Raising a lower bound a few Pauli strings at a time: 4 electrons in 4 orbitals of oxirane with its C1–O bond stretched to 1.60 Å

Oxirane (C₂H₄O, SMILES C1CO1, with its heavy atoms numbered from the left), with its C1–O bond stretched from 1.39 to 1.60 Å. Bond lengths in Å: C2–O 1.39. We keep 4 electrons in 4 atom-centred combinations of RHF/6-31G* orbitals, and freeze the other 20. They are 1 = sp(C2→O), 2 = sp(O→C2), 3 = sp(C1), 4 = p(O).

We keep only the states in which each of the orbital pairs (1, 2) and (3, 4) holds one up and one down electron. Each electron is then a qubit, which is 0 in the first orbital of its pair and 1 in the second. Qubits 1 and 2 are the pairs' up electrons, and 3 and 4 their down electrons. Leaving out states can only raise the energy, so a lower bound for these qubits is not one for the whole active space. In Pauli strings, with rounded coefficients in millihartree and without its constant or any very small terms, H is defined as the average of this sum and its image under the exchange of qubits 1 ↔ 3 and 2 ↔ 4:
−942 X1 + 419 Z1 + 457 X2 + 252 Z2 + 18 X1Z2 + 2 Y1Y2 − 11 Z1X2 + 123 Z1Z2 + 16 X1X3 + 11 X1Z3 + 192 Z1Z3 − 6 X1X4 + 14 X1Z4 − 8 Z1X4 + 158 Z1Z4 + 10 X2X4 − 19 X2Z4 + 191 Z2Z4

E₀ is the lowest eigenvalue of this H. Its energy is linear in the moments, the expectation values of Pauli strings. As H is real, we can take the state to be real, so that strings with an odd number of Y's have moment zero. We also average the state over the exchange, so that a string and its image have the same moment. Minimizing ⟨H⟩ over all values of the moments that meet a chosen set of necessary conditions is a semidefinite program, and gives a lower bound (the moment or sum-of-squares hierarchy, or bootstrap).

The conditions that we impose are:
- Box bounds: every moment is within ±1.
- The square O†O has ⟨O†O⟩ ≥ 0 for every real combination O of the operators in a chosen basis, so that their moment matrix ⟨A†B⟩ is positive semidefinite. The basis can hold 1 and any string, times i if it has an odd number of Y's. Products follow from X² = Y² = Z² = 1, XY = iZ, YZ = iX and ZX = iY. A moment enters the program when it first appears in H or in a condition, so a larger basis can bring new unknowns. So we test a candidate on the known part of its matrix, leaving out the operators whose products with it are new moments.

This H is small enough to diagonalize, so we do that first. To make a trial state, we take the main kets of the exact lowest state, and optimize and round their amplitudes. This trial state, which we don't normalize, gives an upper bound. Its kets give the qubits in order, with Z = 1 on 0 and Z = −1 on 1.
ψ = 50|1110⟩ + 50|1011⟩ + 43|1100⟩ + 43|0011⟩ − 43|1111⟩ − 42|1101⟩ − 42|0111⟩ + 41|0110⟩ + 41|1001⟩ − 28|0101⟩ − 27|1010⟩ + 24|0100⟩ + 24|0001⟩ − 19|1000⟩ − 19|0010⟩ − 9|0000⟩
Its energy is U ≈ −1526.936. By the gap we mean U minus the lower bound, and by a gain or loss a rise or fall of the lower bound. We also use E₀ to judge our progress and decide when to stop.

We start with these operators in the basis:
Basis: 1
The bound is then −2849.

At each step we look for single operators or small groups that would rule out the current minimizer, and shortlist them, mainly by cheap estimates that use ψ. We try each candidate by solving again, and keep the one that raises the bound most per operator. Those that we show or work through are picked afterwards: the winner, and a sample that favours large gains and violations. Choices are made before rounding, and ties or very near ties are broken arbitrarily. Gains, losses and computed bounds follow from the rounded gaps, so a very small gain or loss shows as zero. Moments, matrix entries, weights and other diagnostics are each rounded from unrounded values, so they can disagree in the last digits, or show as zero when small. Numbers are computed in floating point unless they are called proved. Proved bounds are rounded outwards, and the windows between them come from the printed numbers. By the minimizer we mean the optimal moments, taken near their analytic centre if they aren't unique.

The dual solution is a certificate: it writes ⟨H⟩ as the bound plus nonnegative terms, such as weighted squares. A term's slack is its value in ψ, so the slacks add up to the gap and show where the bound, or ψ, falls short. In a tight certificate, an operator's square can therefore have a large weight only if the operator nearly annihilates ψ. A certificate's split into squares isn't unique, so squares that we quote in different places can come from different splits. In tables, O combines the new operators, and perhaps some already in the basis, so that its square has a negative average at the minimizer.

Step 1. The gap is 1322. We try 22 candidates, and show 6.
Terms with most slack, taking at most one from each block: 419(1 + ⟨Z1⟩) has 308; 252(1 + ⟨Z2⟩) has 196.
The off-diagonal moments that lower the minimizer's energy most, relative to ψ, are ⟨X1⟩ = 1 (0.95 in ψ; coefficient −942 in ⟨H⟩, counting every term with this moment) and ⟨X2⟩ = −1 (−0.91 in ψ; coefficient 457 in ⟨H⟩).
add | O | ⟨O†O⟩ | in ψ | gain
X1, Z1, Z1Z2 | Z1 + Z1Z2 − 0.5 X1 + 1.2 | −4.3 | 1.6 | 497
Z1, Z2, Z3 | Z1 + Z2 + Z3 + 1 | −8.0 | 2.4 | 685
Z1, Z2, Z4 | Z1 + Z2 + Z4 + 1 | −8.0 | 2.1 | 531
Z1, Z1Z2, Z1Z3 | Z1 + Z1Z2 + Z1Z3 + 1 | −8.0 | 2.4 | 685
Z1, iZ1Y4, Z1Z4 | Z1Z4 + 0.9 Z1 + 0.5 iZ1Y4 + 0.9 | −3.4 | 1.1 | 400
Z2X3, Z2Z4, X3Z4 | Z2X3 + Z2Z4 + X3Z4 + 1 | −8.0 | 1.2 | 28
We keep Z1, Z2 and Z3.

Step 2. The gap is 637. We try 50 candidates, and show 10.
Off the diagonal, the energy is lowered most by ⟨X1⟩ = 1 (0.95 in ψ; coefficient −942 in ⟨H⟩), ⟨X2⟩ = −1 (−0.91 in ψ; coefficient 457 in ⟨H⟩) and ⟨X1X3⟩ = −1 (0.91 in ψ; coefficient 16 in ⟨H⟩).
The minimizer has ⟨Z1Z3⟩ = −0.93 (−0.08 in ψ) and ⟨X1⟩ = 1. For O = Z3 + 0.7 Z1 − 0.7 iY3,
⟨O†O⟩ = 1.98 + 1.4⟨Z1Z3⟩ − 1.4⟨X1⟩ = 1.98 − 1.30 − 1.40 = −0.72, against 0.54 in ψ.
Adding iY3 would constrain ⟨X1⟩, whose box-bound term has slack 51. It gains 161.
Other candidates:
add | O | ⟨O†O⟩ | in ψ | gain
X2 | Z1 − X2 + Z3 | −2.9 | 1.8 | 96
X2, X4 | Z1 − X2 + Z3 − X4 | −7.9 | 3.7 | 134
iY2 | Z2 + 0.7 iY2 + 0.7 | −0.80 | 0.40 | 138
Z4 | Z2 + Z4 + 1 | −2.9 | 1.6 | 115
X2Z3 | Z2 − X2Z3 + 1.4 | −1.6 | 2.6 | 6
X2X4 | Z2 + X2X4 + 1.4 | −1.6 | 5.9 | 9
iY2X4 | Z2 + 0.7 iY2X4 + 0.7 | −0.80 | 3.0 | 9
Z2Z4 | Z2 + Z2Z4 + 1 | −2.9 | 1.6 | 92
Z1Z3X4 | Z1 + Z3 − Z1Z3X4 | −2.9 | 1.8 | 14
We keep iY3. To see why iY3 and Z3 go together, note that iY3|1100⟩ = Z3|1110⟩. These kets have amplitudes 43 and 50 in ψ, so they cancel in iY3 − 0.86 Z3. Its square averages to 0.11 in ψ, against 1.0 for iY3 alone. The new certificate has iY3 in the square of Z3 − 0.98 iY3 + 0.2 Z1 + 0.29 + …, with weight 478, and its cross terms with iY3 supply all of the coefficient −942 of ⟨X1⟩ in ⟨H⟩.

Step 3. The gap is 476. We try 50 candidates, and show 9.
Terms with most slack: the square of Z2 + 0.45 Z1 + 0.21 Z3 + 0.98 + … with weight 115 has 162; 191(1 + ⟨Z2Z4⟩) has 141.
Off the diagonal, the energy is lowered most by ⟨X2⟩ = −1 (−0.91 in ψ; coefficient 457 in ⟨H⟩), ⟨X1⟩ = 0.98 (0.95 in ψ; coefficient −942 in ⟨H⟩), ⟨X1X3⟩ = −1 (0.91 in ψ; coefficient 16 in ⟨H⟩) and ⟨X2X4⟩ = −1 (0.92 in ψ; coefficient 10 in ⟨H⟩).
The minimizer has ⟨X1Z2⟩ = −1 (−0.21 in ψ; coefficient 18 in ⟨H⟩), ⟨Z2⟩ = −0.91 (−0.22 in ψ), ⟨Z1Z2⟩ = −0.31 (0.04 in ψ) and ⟨Z1⟩ = −0.12. For O = Z1 + 0.8 Z2 + 0.8 iY1Z2 + 0.7,
⟨O†O⟩ = 2.77 + 1.6⟨Z1Z2⟩ + 1.6⟨X1Z2⟩ + 1.4⟨Z1⟩ + 1.12⟨Z2⟩ = 2.77 − 0.50 − 1.60 − 0.17 − 1.02 = −0.52, against 1.9 in ψ.
Adding iY1Z2 would bring in the new moment ⟨Y1Z2Y3⟩, and constrain ⟨X1Z2⟩, whose box-bound term has slack 14. It gains 14.
Other candidates:
add | O | ⟨O†O⟩ | in ψ | gain
iY2 | Z2 + 0.7 iY2 + 0.7 | −0.69 | 0.40 | 166
Z4 | Z2 + Z4 + 1 | −2.6 | 1.6 | 195
Y1Y2 | Y1Y2 + 0.9 Z2 + 1.4 | −1.3 | 3.0 | 2
iZ1Y2 | Z2 − 0.7 iZ1Y2 + 0.7 | −0.69 | 1.3 | 10
X1Z3 | iY3 − Z3 + X1Z3 | −2.9 | 1.0 | 39
X2Z3 | iY3 − Z3 − X2Z3 | −3.0 | 1.0 | 24
X2X4 | X2X4 + 0.9 Z2 + 1.4 | −1.3 | 5.8 | 9
Z1Z3X4 | Z1Z3X4 − 0.7 Z1 − 0.7 Z3 | −0.93 | 1.2 | 6
We keep Z4.

Step 4. The gap is 281.0. We try 51 candidates, and show 6.
Terms with most slack: the square of Z2 + 0.99 Z4 + 0.25 Z3 + 0.55 + … with weight 94 has 115; 457(1 + ⟨X2⟩) has 41; 16(1 + ⟨X1X3⟩) has 31.
Off the diagonal, the energy is lowered most by ⟨X2⟩ = −1 (−0.91 in ψ; coefficient 457 in ⟨H⟩), ⟨X1X3⟩ = −1 (0.91 in ψ; coefficient 16 in ⟨H⟩), ⟨X2X4⟩ = −1 (0.92 in ψ; coefficient 10 in ⟨H⟩) and ⟨X1Z2⟩ = −1 (−0.21 in ψ; coefficient 18 in ⟨H⟩).
The minimizer has ⟨X1X3⟩ = −1 (0.91 in ψ; coefficient 16 in ⟨H⟩), ⟨X1Z2⟩ = −1 (−0.21 in ψ; coefficient 18 in ⟨H⟩), ⟨X1Z4⟩ = −1 (−0.22 in ψ; coefficient 14 in ⟨H⟩) and ⟨Z2Z4⟩ = −0.89. For O = X1 + Z2 + X3 + Z4,
⟨O†O⟩ = 4 + 4⟨X1Z2⟩ + 2⟨X1X3⟩ + 4⟨X1Z4⟩ + 2⟨Z2Z4⟩ = 4.00 − 4.00 − 2.00 − 4.00 − 1.78 = −7.78, against 3.5 in ψ.
Adding X1 and X3 would constrain ⟨X1X3⟩, ⟨X1Z2⟩, ⟨X1Z4⟩ and ⟨X1Z3⟩, whose box-bound terms have slack 31 + 14 + 11 + 8 = 64. They gain 60.9, and separately they gain 31.4 and 31.4.
Other candidates:
add | O | ⟨O†O⟩ | in ψ | gain
X1 | X1 + Z2 + Z4 | −2.8 | 1.6 | 31.4
iY2 | Z2 + 0.7 iY2 + 0.7 Z4 | −0.66 | 0.34 | 151.9
iY4 | iY4 + 0.7 iY3 + 0.7 Z4 | −0.82 | 0.62 | 153.8
Z2X3 | Z2X3 − 0.6 Z2 + 0.7 | −0.49 | 0.59 | 8.1
iX3Y4 | Z3 − 0.7 iY3 − 0.7 iX3Y4 | −0.75 | 0.57 | 2.0
We keep iY4. Note that iY4|1111⟩ = Z4|1110⟩. These kets have amplitudes −43 and 50 in ψ, so they cancel in iY4 + 0.86 Z4. Its square averages to 0.17 in ψ, against 1.0 for iY4 alone. The new certificate has iY4 in the square of Z4 + 0.91 iY4 + 0.37 Z2 + 0.29 + …, with weight 251, and its cross terms with iY4 supply all of the coefficient 457 of ⟨X2⟩ in ⟨H⟩.

Step 5. The gap is 127.2. We try 50 candidates, and show 8.
Off the diagonal, the energy is lowered most by ⟨X1X3⟩ = −1 (0.91 in ψ; coefficient 16 in ⟨H⟩), ⟨X2X4⟩ = −1 (0.92 in ψ; coefficient 10 in ⟨H⟩), ⟨X1Z2⟩ = −1 (−0.21 in ψ; coefficient 18 in ⟨H⟩) and ⟨X2Z4⟩ = 1 (0.30 in ψ; coefficient −19 in ⟨H⟩).
The minimizer has ⟨X1X4⟩ = 1 (−0.86 in ψ; coefficient −6 in ⟨H⟩), ⟨X1Z2⟩ = −1 (−0.21 in ψ; coefficient 18 in ⟨H⟩), ⟨Z1X2⟩ = 1 (0.25 in ψ; coefficient −11 in ⟨H⟩), ⟨X1Z3⟩ = −1, ⟨Z1Z4⟩ = −0.02 and ⟨X2Z4⟩ = 1. For O = X1 − X4 + 0.8 Z2 + 0.8 Z3,
⟨O†O⟩ = 3.28 − 2⟨X1X4⟩ + 1.6⟨X1Z2⟩ + 1.6⟨X1Z3⟩ − 1.6⟨X2Z4⟩ − 1.6⟨Z1X2⟩ + 1.28⟨Z1Z4⟩ = 3.28 (diagonal) − 8.43 (cross terms) = −5.15, against 3.3 in ψ.
Adding X1 and X4 would constrain ⟨X1Z2⟩, ⟨X2Z4⟩, ⟨X1X4⟩, ⟨X1Z4⟩ and 3 more, whose box-bound terms have slack 14 + 13 + 11 + 11 + 22 = 71. They gain 70.1, and separately they gain 30.8 and 29.1.
Other candidates:
add | O | ⟨O†O⟩ | in ψ | gain
X1, X3 | X1 + X3 + 0.8 Z2 + 0.8 Z4 | −5.5 | 3.4 | 63.8
X1, X3, iX2Y4 | Z4 + 0.9 X1 + 0.9 X3 + 0.5 iX2Y4 | −3.4 | 4.5 | 80.3
X2, X3 | X2 − X3 − 0.8 Z1 − 0.8 Z4 | −5.1 | 3.3 | 69.0
iX1Y3 | iY3 − Z3 − iX1Y3 | −2.8 | 1.0 | 29.2
X1Z3 | iY3 − Z3 + X1Z3 | −2.8 | 1.0 | 33.2
iY3Z4 | Z3 + 0.7 iY3Z4 − 0.6 iY3 | −0.53 | 0.60 | 14.5
Z1Z3X4 | Z1Z3X4 − 0.7 Z1 − 0.7 Z3 | −0.92 | 1.2 | 6.0
We keep X1 and X4. Note that X1|0011⟩ = |1011⟩. These kets have amplitudes 43 and 50 in ψ, so they cancel in X1 − 0.86. Its square averages to 0.11 in ψ, against 1.0 for X1 alone. The new certificate has X1 in the square of X1 + 0.31 Z2 + 0.24 Z4 − 0.9 + …, with weight 29, and its cross terms with X1 supply all of the coefficient 14 of ⟨X1Z4⟩ in ⟨H⟩.

Step 6. The gap is 57.1. We try 50 candidates, and show 8.
(a) The minimizer has ⟨X2X4⟩ = −1 (0.92 in ψ; coefficient 10 in ⟨H⟩) and ⟨X2⟩ = −0.90. For O = X2 + X4 + 1,
⟨O†O⟩ = 3 + 2⟨X2X4⟩ + 4⟨X2⟩ = 3.00 − 2.00 − 3.60 = −2.60, against 1.2 in ψ.
Adding X2 would bring in the new moment ⟨X1X2⟩, and constrain ⟨X2X4⟩, whose box-bound term has slack 19. It gains 17.8.
(b) The minimizer has ⟨X1X3⟩ = −1 (0.91 in ψ; coefficient 16 in ⟨H⟩) and ⟨X1⟩ = 0.94. For O = X1 + X3 − 1,
⟨O†O⟩ = 3 + 2⟨X1X3⟩ − 4⟨X1⟩ = 3.00 − 2.00 − 3.76 = −2.76, against 1.0 in ψ.
Adding X3 would bring in the new moment ⟨X1X2⟩, and constrain ⟨X1X3⟩, whose box-bound term has slack 31. It gains 32.7.
Gains from other candidates: iX1Y3 → 29.9; X1Z3 → 30.1; X1X4 → 1.0; X2X4 → 18.2; Z2X4 → 0.4; X1X3Z4 → 6.5.
We keep X3.

Step 7. The gap is 24.41. We try 50 candidates, and show 8.
Off the diagonal, the energy is lowered most by ⟨X2X4⟩ = −1 (0.92 in ψ; coefficient 10 in ⟨H⟩), ⟨Z1X4⟩ = 0.53 (0.25 in ψ; coefficient −8 in ⟨H⟩), ⟨X1X3⟩ = 0.83 (0.91 in ψ; coefficient 16 in ⟨H⟩) and ⟨X1X4⟩ = −0.72 (−0.86 in ψ; coefficient −6 in ⟨H⟩).
add | O | ⟨O†O⟩ | in ψ | gain
X2 | X2 + X4 + 1 | −2.6 | 1.2 | 17.14
Z1X4 | Z1 − X4 + Z1X4 − 1 | −0.61 | 0.41 | 0.53
iX2Y3, iY3X4 | iY3 + iX2Y3 + iY3X4 | −2.6 | 1.2 | 17.62
iX2Y4 | iY4 + Z4 + iX2Y4 | −2.6 | 1.2 | 16.40
X2Z4 | iY4 + Z4 + X2Z4 | −2.6 | 1.2 | 18.96
iZ2Y4 | X4 − 0.4 iZ2Y4 − 0.3 Z1 − 0.3 iY4 + 0.8 | −0.076 | 0.10 | 1.09
X1X2X4 | X1X2X4 + 0.9 X1 + 0.9 X4 | −2.0 | 1.3 | 15.28
Z1X2X4 | Z1 + 0.9 Z1X2X4 − 0.6 X4 | −0.49 | 3.3 | 3.56
We keep X2Z4.

If a square averages to −v at the minimizer, forcing it up to zero should raise the bound by about kv²/2, where k is its stiffness. A new operator often gains more than that, since it allows other squares too. One extra solve gives the stiffness of every square: 1/k = gᵀ(∇²Φ)⁻¹g, where g is the gradient of that average with respect to the independent moments, and Φ = −μ Σ log det is the interior-point solver's barrier, summed over the blocks and scalar inequalities, at the central path's point with μ = gap/200. These estimates can be a poor guide, so we leave them out at steps where box bounds account for much of the gap, and out of a step's table, or its set of worked examples, if that has an estimate far above the gap.

Step 8. The gap is 5.45. We try 50 candidates, and show 7.
Terms with most slack: the square of Z4 + 0.85 iY4 + 0.39 Z2 + 0.46 + … with weight 191 has 2.6.
Off the diagonal, the energy is lowered most by ⟨Z1X4⟩ = 0.43 (0.25 in ψ; coefficient −8 in ⟨H⟩), ⟨X1X3⟩ = 0.83 (0.91 in ψ; coefficient 16 in ⟨H⟩) and ⟨X1X4⟩ = −0.72 (−0.86 in ψ; coefficient −6 in ⟨H⟩).
add | lowest eigenvector of the enlarged matrix | eigenvalue −v | eigenvector's square in ψ | k | kv²/2 | gain
iY2, iY2X3 | 0.7 iY2 + 0.5 Z2 + 0.3 X4 − 0.3 iY2X3 + … | −0.036 | 0.035 | 1700 | 1.1 | 2.11
Z1X2 | 0.6 Z4 − 0.5 Z1X2 − 0.5 Z1 + 0.4 X2Z4 + … | −0.19 | 0.078 | 16 | 0.29 | 0.24
X1X3 | 0.5 X1X3 − 0.5 X3 − 0.5 X1 + 0.5 + … | −0.052 | 0.017 | 4300 | 5.8 | 1.93
Z1X4 | 0.5 Z1 + 0.5 Z1X4 − 0.4 X2Z4 − 0.5 + … | −0.14 | 0.10 | 120 | 1.2 | 0.51
X2X4 | 0.7 Z4 + 0.4 iY4 − 0.4 X2X4 + 0.4 + … | −0.027 | 0.010 | 1500 | 0.55 | 1.95
iZ2Y4 | 0.6 X4 + 0.4 X2Z4 − 0.3 iY4 − 0.3 iZ2Y4 + … | −0.094 | 0.059 | 960 | 4.2 | 2.04
Z2Z4 | 0.6 Z4 + 0.3 X4 + 0.3 Z2Z4 + 0.5 + … | −0.075 | 0.0057 | 750 | 2.1 | 2.66
We keep Z2Z4.

Step 9. The gap is 2.786. We try 51 candidates, and show 8.
Terms with most slack: the square of Z3 − 0.93 iY3 + 0.27 Z1 + 0.69 + … with weight 140 has 1.9.
Off the diagonal, the energy is lowered most by ⟨X1X3⟩ = 0.83 (0.91 in ψ; coefficient 16 in ⟨H⟩), ⟨X1X4⟩ = −0.82 (−0.86 in ψ; coefficient −6 in ⟨H⟩), ⟨X2X4⟩ = 0.907 (0.919 in ψ; coefficient 10 in ⟨H⟩) and ⟨Z1X2⟩ = 0.254 (0.245 in ψ; coefficient −11 in ⟨H⟩).
add | eigenvector | −v | in ψ | k | kv²/2 | gain
X2, X2X3, iY2X4 | 0.5 X2X3 + 0.5 X3 − 0.4 X2 − 0.4 + … | −0.030 | 0.0063 | 610 | 0.27 | 0.310
X1X2 | 0.5 Z4 − 0.5 X1X2 + 0.5 X2Z4 − 0.4 X1 + … | −0.039 | 0.011 | 210 | 0.16 | 0.083
Z1X2 | 0.6 Z4 + 0.5 X2Z4 − 0.4 Z1X2 − 0.4 Z1 + … | −0.065 | 0.024 | 62 | 0.13 | 0.089
X1X3 | 0.5 X1X3 − 0.5 X3 − 0.5 X1 + 0.5 + … | −0.052 | 0.017 | 3700 | 5.0 | 1.373
iY1Z3 | 0.4 Z3 − 0.4 iY3 + 0.1 iY1Z3 + 0.6 + … | −0.0076 | 0.0032 | 38000 | 1.1 | 1.788
Z1Z3 | 0.4 X1 + 0.4 X3 − 0.2 Z1Z3 − 0.8 + … | −0.024 | 0.0034 | 12000 | 3.5 | 1.282
Z2Z3 | 0.7 X4 + 0.5 X3 + 0.3 Z2Z4 − 0.1 Z2Z3 + … | −0.014 | 0.020 | 1100 | 0.11 | 0.118
Z2X4 | 0.5 Z2X4 − 0.5 Z3 + 0.5 iY3 + 0.4 Z2 + … | −0.053 | 0.0044 | 180 | 0.25 | 0.312
We keep iY1Z3.

Step 10. The gap is 0.998. We try 50 candidates, and show 6.
add | eigenvector | −v | in ψ | k | kv²/2 | gain
iY1 | 0.5 Z1 − 0.5 iY1 − 0.5 X2Z4 − 0.4 Z4 + … | −0.052 | 0.0043 | 480 | 0.65 | 0.170
iY1X2, iZ1Y2, iZ2X3Y4 | 0.6 X2Z4 + 0.5 Z4 − 0.4 Z1 − 0.4 iY1X2 + … | −0.042 | 0.014 | 480 | 0.42 | 0.226
Z1X2 | 0.6 Z4 + 0.5 X2Z4 − 0.4 Z1X2 − 0.4 Z1 + … | −0.062 | 0.023 | 130 | 0.25 | 0.080
X1X4 | 0.5 X1X4 − 0.5 X2Z4 + 0.5 X1 − 0.3 X4 + … | −0.024 | 0.0079 | 630 | 0.18 | 0.094
Z2X4 | 0.5 Z2X4 − 0.5 Z3 + 0.5 iY3 + 0.4 Z2 + … | −0.052 | 0.0042 | 370 | 0.50 | 0.323
iY1Z2X4 | 0.4 X2Z4 − 0.3 iY4 + 0.05 iY1Z2X4 − 0.7 + … | −0.0021 | 0.0077 | 26000 | 0.057 | 0.103
We keep Z2X4. The new certificate has Z2X4 in the square of iY4 + 0.91 Z4 − 0.33 Z2X4 + 0.03 + …, with weight 199, and its cross terms with Z2X4 supply −4.1 of the coefficient −19 of ⟨X2Z4⟩ in ⟨H⟩.

Step 11. The gap is 0.675. We try 50 candidates, and show 10.
add | eigenvector | −v | in ψ | k | kv²/2 | gain
iY1 | 0.5 Z1 + 0.5 Z3 − 0.5 iY1 − 0.4 iY3 + … | −0.017 | 0.0006 | 340 | 0.049 | 0.083
X1X3 | 0.5 X1 − 0.5 X1X3 + 0.5 X3 − 0.5 + … | −0.015 | 0.0013 | 1600 | 0.18 | 0.167
iX1Y3 | 0.7 iY3 − 0.5 Z3 − 0.3 iX1Y3 + 0.3 X4 + … | −0.0040 | 0.0034 | 6700 | 0.054 | 0.183
iX1Y3, X1Z3 | 0.5 Z3 − 0.5 iY3 − 0.5 X1Z3 + 0.5 iX1Y3 + … | −0.015 | 0.0013 | 1600 | 0.18 | 0.183
iY1X3 | 0.6 iY3 − 0.5 Z3 − 0.4 Z1 + 0.3 iY1X3 + … | −0.0089 | 0.0018 | 600 | 0.024 | 0.049
X1Z4 | 0.6 iY4 − 0.4 Z2X4 − 0.4 Z2 − 0.1 X1Z4 + … | −0.0022 | 0.0050 | 4700 | 0.011 | 0.043
Y1Y4 | 0.7 Z3 − 0.7 iY3 − 0.2 X4 − 0.019 Y1Y4 + … | −0.00034 | 0.00037 | 430000 | 0.025 | 0.018
iY1Z4 | 0.5 X1 + 0.2 X3 − 0.04 iY1Z4 − 0.8 + … | −0.0016 | 0.0015 | 330000 | 0.42 | 0.151
X2X3 | 0.6 Z4 − 0.4 X3 − 0.3 X2X3 + 0.3 X2Z4 + … | −0.0046 | 0.0030 | 850 | 0.009 | 0.014
iY1X2Z4 | 0.4 X1 − 0.3 iY4 + 0.05 iY1X2Z4 − 0.7 + … | −0.0021 | 0.0010 | 340000 | 0.75 | 0.177
We keep iX1Y3.

Step 12. The gap is 0.492. We try 50 candidates, and show 9.
Terms with most slack: the square of Z3 − 0.99 iY3 + 0.33 Z4 + 0.37 + … with weight 339 has 0.23.
The minimizer has ⟨X1Z2Z4⟩ = −0.299 (−0.24 in ψ; coefficient 0 in ⟨H⟩), ⟨X2⟩ = −0.911, ⟨Z2⟩ = −0.220 and ⟨X1Z2X4⟩ = 0.309. For O = Z2 + Z2X4 − 0.4 iX1Y4 + 0.3 Z2Z4,
⟨O†O⟩ = 2.25 + 2⟨X2⟩ + 0.6⟨Z2⟩ + 0.8⟨X1Z2Z4⟩ − 0.24⟨X1Z2X4⟩ = 2.2500 − 1.8220 − 0.1320 − 0.2392 − 0.0742 = −0.0174, against 0.030 in ψ.
Adding iX1Y4 would bring in the new moments ⟨Y1Y4⟩ and ⟨X1X2X4⟩, and give the enlarged matrix the lowest eigenvalue −0.017, whose eigenvector's square has stiffness 1100, which suggests a gain of 0.16. It gains 0.166.
Gains from other candidates: X2, X2X3 and Z2X3X4 → 0.185; iZ1Y2 → 0.017; X1X4 → 0.132; X1Z4 → 0.107; iY2X4 → 0.134; iY2Z4 → 0.072; X1Z2Z4 → 0.096; Z2X3Z4 → 0.081.
We keep iX1Y4.

Step 13. The gap is 0.326. We try 50 candidates, and show 10.
Terms with most slack: the square of iY3 − 0.99 Z3 − 0.43 Z4 − 0.31 iY4 + … with weight 350 has 0.18.
add | eigenvector | −v | in ψ | k | kv²/2 | gain
iY1 | 0.5 Z1 − 0.5 iY1 + 0.4 iY4 + 0.3 Z4 + … | −0.0092 | 0.00066 | 470 | 0.020 | 0.116
iY2 | 0.5 iY2 + 0.4 Z3 + 0.4 iY4 − 0.3 iY3 + … | −0.011 | 0.0010 | 640 | 0.039 | 0.067
Z1X4 | 0.6 Z4 + 0.6 Z2 + 0.4 Z2X4 − 0.1 Z1X4 + … | −0.0015 | 0.0036 | 13000 | 0.015 | 0.055
iX2Y4, Z1Z2Z4, Z2Z3Z4 | 0.5 Z2 + 0.5 Z2X4 + 0.4 Z4 − 0.3 iY4 + … | −0.0063 | 0.00086 | 2700 | 0.054 | 0.139
iY2X4 | 0.6 iY4 − 0.5 Z2X4 − 0.4 iY2X4 + 0.4 Z4 + … | −0.0058 | 0.00070 | 3500 | 0.059 | 0.062
Z3X4 | 0.5 Z2 + 0.4 Z4 + 0.4 X2Z4 − 0.1 Z3X4 + … | −0.0018 | 0.0031 | 35000 | 0.057 | 0.023
X1X2Z4 | 0.5 iX1Y4 + 0.4 X2Z4 − 0.4 X1X2Z4 − 0.4 iY4 + … | −0.0021 | 0.0013 | 87 | <0.001 | 0.000
iZ1Y2Z4 | 0.6 Z2 + 0.5 Z4 + 0.4 Z2X4 − 0.05 iZ1Y2Z4 + … | −0.0019 | 0.0033 | 12000 | 0.022 | 0.036
iZ2Y3X4 | 0.6 X3 + 0.5 iY4 − 0.4 iX1Y3 + 0.04 iZ2Y3X4 + … | −0.0011 | 0.0016 | 8200 | 0.005 | 0.006
iZ2Z3Y4 | 0.5 Z2 + 0.4 Z4 + 0.4 X2Z4 − 0.05 iZ2Z3Y4 + … | −0.0021 | 0.0033 | 15000 | 0.033 | 0.026
We keep iY1. Note that iY1|0011⟩ = Z1|1011⟩. These kets have amplitudes 43 and 50 in ψ, so they cancel in iY1 − 0.86 Z1. Its square averages to 0.11 in ψ, against 1.0 for iY1 alone. The new certificate has iY1 in the square of Z1 − 0.98 iY1 + 0.22 X1 + 0.2 Z3 + …, with weight 454, and its cross terms with iY1 supply −892 of the coefficient −942 of ⟨X1⟩ in ⟨H⟩.

Step 14. The gap is 0.210. We try 50 candidates, and show 6.
Terms with most slack: the square of Z1 − 0.98 iY1 + 0.82 Z4 + 0.57 iY4 + … with weight 111 has 0.12.
add | eigenvector | −v | in ψ | k | kv²/2 | gain
Z1X4 | 0.5 Z2 + 0.5 Z4 + 0.4 Z2X4 − 0.2 Z1X4 + … | −0.0023 | 0.0025 | 16000 | 0.042 | 0.066
iX2Y3 | 0.6 X3 − 0.4 X2Z4 + 0.1 iX2Y3 − 0.4 + … | −0.0015 | 0.00071 | 11000 | 0.012 | 0.007
iY2X4 | 0.6 iY4 − 0.6 Z2X4 − 0.4 iY2X4 + 0.3 Z4 + … | −0.0032 | 0.00052 | 3700 | 0.019 | 0.108
Z3X4 | 0.4 Z4 + 0.4 Z2 − 0.1 Z3X4 + 0.5 + … | −0.0015 | 0.0022 | 59000 | 0.066 | 0.043
X1Z2X4 | 0.7 iY4 + 0.5 Z4 − 0.4 Z2X4 + 0.1 X1Z2X4 + … | −0.0013 | 0.0014 | 9300 | 0.008 | 0.024
iY1Z2X4 | 0.4 X1 − 0.4 Z2X4 + 0.03 iY1Z2X4 − 0.6 + … | −0.00067 | 0.0014 | 84000 | 0.019 | 0.019
We keep iY2X4. Note that iY2X4|1111⟩ = Z2X4|1011⟩. These kets have amplitudes −43 and 50 in ψ, so they cancel in iY2X4 + 0.86 Z2X4. Its square averages to 0.17 in ψ, against 1.0 for iY2X4 alone. The new certificate has iY2X4 in the square of Z2X4 + 0.62 iY2X4 + 0.53 X4 − 0.53 iY4 + …, with weight 51.

With 17 operators added, the bound is −1527.038 and the gap is 0.102. We stop here, because little is left to gain in this way.

Putting every allowed operator into the basis would leave a gap of 0.043.

The sum-of-squares certificate for the conditions that we chose, rounded to rational numbers and verified in exact arithmetic, proves E₀ ≥ −1527.039. These are some of its main squares:
weight | operator | slack
485 | Z1 − 0.96 iY1 + 0.2 Z3 + 0.24 + … | 0.070
214 | iY4 + 0.84 Z4 − 0.39 Z2X4 − 0.31 X4 + … | 0.015
36 | Z2X4 + 0.71 iY2X4 + 0.49 X4 + 0.32 + … | 0.015
1.0 | iY3 − X2Z4 − 0.95 Z3 + 0.9 X4 + … | 0.003

With the trial state, we have proved −1527.039 ≤ E₀ ≤ −1526.936, a window of 0.103. Our earlier diagonalization gave E₀ ≈ −1526.979, so the lower bound is off by 0.060 and the upper by 0.043.